Stacking of close-packed layers, with V₂, V₃, V₄ and V₅

An infinite stack of close-packed layers has each layer in position A, B or C, unlike the one below. Let δₖ be 1 if layers i − k and i have the same position, and 0 otherwise. The energy is the sum over i of w = V₂δ₂ + V₃δ₃ + V₄δ₄ + V₅δ₅. Bound the least energy per layer, E₀, over all sequences, for (V₂, V₃, V₄, V₅) = (3, −1, −2, −2), (−3, −8, 6, −5) and (3, 3, 4, 1).

Call a layer h if its two neighbours have the same position, and c otherwise. Then δ₂ = 1 after h, δ₃ = 1 after cc, δ₄ = 1 after chc, hch or hhh and δ₅ = 1 after ccch, cchh, chhc, hccc or hhcc. A sequence is a walk v → v′ on 8 states, the last three symbols, and w(x) is the cost of appending x. For any function u, u(v′) − u(v) telescopes, so E₀ ≥ min [w + u(v′) − u(v)] over all steps. Any cycle's mean cost is an upper bound, and the best u reaches the minimum mean cycle.

For (3, −1, −2, −2), no step is cheaper than appending c to hcc, so E₀ ≥ −1 − 2 = −3. Howard's policy iteration chooses one step p from each state, at first the cheapest. It keeps the best cycle, reroutes the states that miss it, and solves u(v) = w − (cycle mean) + u(v′) along p. The next round takes the steps of least w + u(v′). The table gives each round's p, after rerouting, and its u.

v | w(c) | w(h) | p₁ | u₁ | p₂ | u₂
ccc | −1 | 1 | c | 0 | h | 0
cch | −2 | 1 | c | −3 | c | −9/4
chc | −1 | 1 | c | −2 | c | −3/2
chh | −2 | 1 | c | −5 | c | −17/4
hcc | −3 | 3 | c | −2 | c | −7/4
hch | −2 | 3 | c | −3 | c | −9/4
hhc | −3 | 1 | c | −4 | c | −7/2
hhh | 0 | 1 | c | −3 | c | −9/4

Gaps are relative to the full range of the energy per layer, from the minimum to the maximum mean cycle, 5/2.
Round 1: repeating (c) = 3C gives E₀ ≤ −1. The worst step, ccc → cch, gives E₀ ≥ 1 − 3 = −2, a gap of 40%.
Round 2: repeating (hccc) = 8H gives E₀ ≤ −5/4. Take u = u₂. Then no excess Δ = w + u(v′) − u(v) + 5/4 is negative:

v | u | Δ(c) | Δ(h)
ccc | 0 | 1/4 | 0
cch | −9/4 | 0 | 1/4
chc | −3/2 | 0 | 3/2
chh | −17/4 | 0 | 17/4
hcc | −7/4 | 0 | 15/4
hch | −9/4 | 0 | 9/4
hhc | −7/2 | 0 | 7/2
hhh | −9/4 | 0 | 9/4

Δ vanishes along cch → chc → hcc → ccc → cch, which repeats (ccch), the polytype 8H with layers ABCABACB, so E₀ = (V₂ + 2V₃ + V₄ + 2V₅)/4 = −5/4. No other cycle ties. A cheapest fault, …(ccch) cccch (ccch)…, pays 1/4 on ccc → ccc. Now vary V₃ alone. As E₀ is concave, certificates at the crossings and limits (not shown) prove the whole table.

a ground state | E₀ | range
(c) = 3C | V₃ | V₃ ≤ −3/2
(ccch) = 8H | (2V₃ − 3)/4 | −3/2 ≤ V₃ ≤ −1/2
(ccchh) = 5H | (2V₃ − 4)/5 | −1/2 ≤ V₃ ≤ 3/4
(ch) = 4H | −1/2 | V₃ ≥ 3/4

For (−3, −8, 6, −5), no step is cheaper than appending c to hcc, so E₀ ≥ −8 − 5 = −13.

v | w(c) | w(h) | p₁ | u₁ | p₂ | u₂
ccc | −8 | −8 | c | 0 | h | 0
cch | 6 | −8 | h | −7 | h | −7/5
chc | −8 | 3 | c | −5 | c | −11/5
chh | −5 | 3 | c | −7 | c | −14/5
hcc | −13 | −3 | c | −5 | c | −18/5
hch | 6 | −3 | h | −2 | h | 18/5
hhc | −13 | 3 | c | −10 | c | −36/5
hhh | 0 | 3 | c | −2 | c | 11/5

Gaps are relative to the full range, 139/10.
Round 1: repeating (c) = 3C gives E₀ ≤ −8. The worst step, ccc → cch, gives E₀ ≥ −8 − 7 = −15, a gap of 50%.
Round 2: repeating (hhccc) = 5H gives E₀ ≤ −47/5. Take u = u₂. Then no excess Δ = w + u(v′) − u(v) + 47/5 is negative:

v | u | Δ(c) | Δ(h)
ccc | 0 | 7/5 | 0
cch | −7/5 | 73/5 | 0
chc | −11/5 | 0 | 91/5
chh | −14/5 | 0 | 87/5
hcc | −18/5 | 0 | 43/5
hch | 18/5 | 48/5 | 0
hhc | −36/5 | 0 | 116/5
hhh | 11/5 | 0 | 62/5

Δ vanishes along chh → hhc → hcc → ccc → cch → chh, which repeats (ccchh), the polytype 5H with layers ABCAB, so E₀ = (2V₂ + 2V₃ + 5V₅)/5 = −47/5. No other cycle ties. A cheapest fault, …(ccchh) cccchh (ccchh)…, pays 7/5 on ccc → ccc. Now vary V₃ alone.

a ground state | E₀ | range
(c) = 3C | V₃ | V₃ ≤ −31/3
(ccchh) = 5H | (2V₃ − 31)/5 | −31/3 ≤ V₃ ≤ 19/3
(cchh) = 12R | (V₃ − 21)/4 | 19/3 ≤ V₃ ≤ 43/3
(chh) = 9R | −5/3 | V₃ ≥ 43/3

For (3, 3, 4, 1), no step is cheaper than appending c to hhh, so E₀ ≥ 0.

v | w(c) | w(h) | p₁ | u₁ | p₂ | u₂
ccc | 3 | 4 | c | 0 | c | 0
cch | 4 | 4 | c | 2 | h | 1
chc | 3 | 7 | c | 1 | c | 1
chh | 1 | 7 | c | 0 | c | 0
hcc | 4 | 3 | c | 1 | c | 1
hch | 4 | 3 | h | 0 | h | 0
hhc | 4 | 7 | c | 2 | c | 2
hhh | 0 | 7 | c | −1 | c | −1

Gaps are relative to the full range, 4.
Round 1: repeating (c) = 3C gives E₀ ≤ 3. The worst step, cch → chh, gives E₀ ≥ 4 − 2 = 2, a gap of 25%.
Round 2: repeating (c) = 3C gives E₀ ≤ 3. Take u = u₂. Then no excess Δ = w + u(v′) − u(v) − 3 is negative:

v | u | Δ(c) | Δ(h)
ccc | 0 | 0 | 2
cch | 1 | 1 | 0
chc | 1 | 0 | 3
chh | 0 | 0 | 3
hcc | 1 | 0 | 0
hch | 0 | 2 | 0
hhc | 2 | 0 | 2
hhh | −1 | 0 | 4

Δ vanishes along ccc → ccc, which repeats (c), the polytype 3C with layers ABC, so E₀ = V₃ = 3. The only other such cycle, (cchh) = 12R, shares no state with it, so there is no residual entropy. Now vary V₄ alone.

a ground state | E₀ | range
(ch) = 4H | (3 + 2V₄)/2 | V₄ ≤ 3/4
(cch) = 6H | (6 + V₄)/3 | 3/4 ≤ V₄ ≤ 3
(c) = 3C | 3 | V₄ ≥ 3